Proving the ground-state spin of an eight-site piece of the triangular lattice as the repulsion varies

The sites, with one orbital each, lie on a triangular grid:

 1   2   3   4   5   6
   7           8

The nine nearest-neighbour bonds are 1–2–3–4–5–6, 1–7, 2–7, 4–8 and 5–8. The Hamiltonian is H = −t Σ hᵢⱼ + Σ εᵢnᵢ + U Σ nᵢ↑nᵢ↓, where hᵢⱼ = Σσ (c†ᵢσ cⱼσ + h.c.) hops along a bond. Here t = 1, so energies are in units of t. The site energy εᵢ is 1 on sites 1 and 7, and 0 elsewhere.

E(S) is the finite model's lowest energy with 10 electrons and total spin S. Which spin is lowest at each point of 2 ≤ U ≤ 8?

Lower bounds are rounded down, intervals where the spin is proved are rounded inwards, and those that contain a crossing outwards. Percentages come from the printed intervals.

The one-electron levels are −2.358, −1.693, −0.527, 0, 1.163, 1.471, 1.945 and 2, so 10 free electrons close a shell below a gap of 0.308. Values on a grid prove nothing in between, but each E is a minimum of functions linear in U, and so is concave. It therefore lies above the chord through any two lower bounds, between their points, and below the straight line ⟨H(U)⟩ of any one trial state, whose slope is that state's number of doubly occupied sites. The lower bounds below come from verified Cholesky factorizations (the numbers of multiplets are 1176 for S = 0 and 1512 for S = 1; 6.7 s in all), and the lines from the lowest state at each point, rounded upwards.

U | E(0) ≥ | line above E(0) | E(1) ≥ | line above E(1) | other spins ≥
2 | −0.7419 | −6.1964 + 2.7274U | −0.5431 | −6.0763 + 2.7667U | 0.3908
3 | 1.8705 | −5.6642 + 2.5116U | 1.9555 | −5.2341 + 2.3966U | 2.6826
3.8 | 3.8292 | −5.2595 + 2.3918U | 3.8368 | −4.9439 + 2.3108U | 4.4592
4 | 4.3051 | −5.1646 + 2.3675U | 4.2972 | −4.874 + 2.2929U | 4.8972
4.8 | 6.1654 | −4.8148 + 2.2876U | 6.1062 | −4.6107 + 2.2328U | 6.6286
6 | 8.8578 | −4.3775 + 2.206U | 8.7447 | −4.2702 + 2.1692U | 9.1787
8 | 13.1398 | −3.6189 + 2.0949U | 13.0136 | −3.8374 + 2.1064U | 13.3486

The lines above E(1) from U = 6 and 8 meet at U ≈ 6.89172, at a height of 10.6793. The nearest rival chord, under E(0), is at 10.7670 there and clears both ends too, so S = 1 on that whole interval. Between U = 3.8 and 4, the chord under E(1) minus the line −5.2595 + 2.3918U above E(0) goes from 0.00746 to −0.0105, which gives S = 0 from 3.8 up to 3.883. Between U = 4 and 3.8, the chord under E(0) minus the line −4.874 + 2.2929U above E(1) goes from 0.0075 to −0.00982, which gives S = 1 from 4 down to 3.914. The points were chosen one at a time, each near the middle of a long stretch that was still open. Using every interval's chords and the lines from its two ends, they decide this much:

point added | proved | share of the range left open
2 and 8 | S = 0 on (2, 2.42); S = 1 on (7.4, 8) | 83%
4 | S = 0 on (2, 2.64); S = 1 on (3.97, 4.08) and (6.77, 8) | 67%
6 | S = 0 on (2, 2.64); S = 1 on (3.97, 4.45) and (4.95, 8) | 31%
3 | S = 0 on (2, 3.68); S = 1 on (3.95, 4.45) and (4.95, 8) | 13%
4.8 | S = 0 on (2, 3.68); S = 1 on (3.95, 8) | 4.5%
3.8 | S = 0 on (2, 3.883); S = 1 on (3.914, 8) | 0.52%

The singlet and the triplet cross somewhere in 3.883 ≤ U ≤ 3.914. At U = 3.8 their lines' slopes are 2.3918 and 2.3108, so raising U favours the triplet.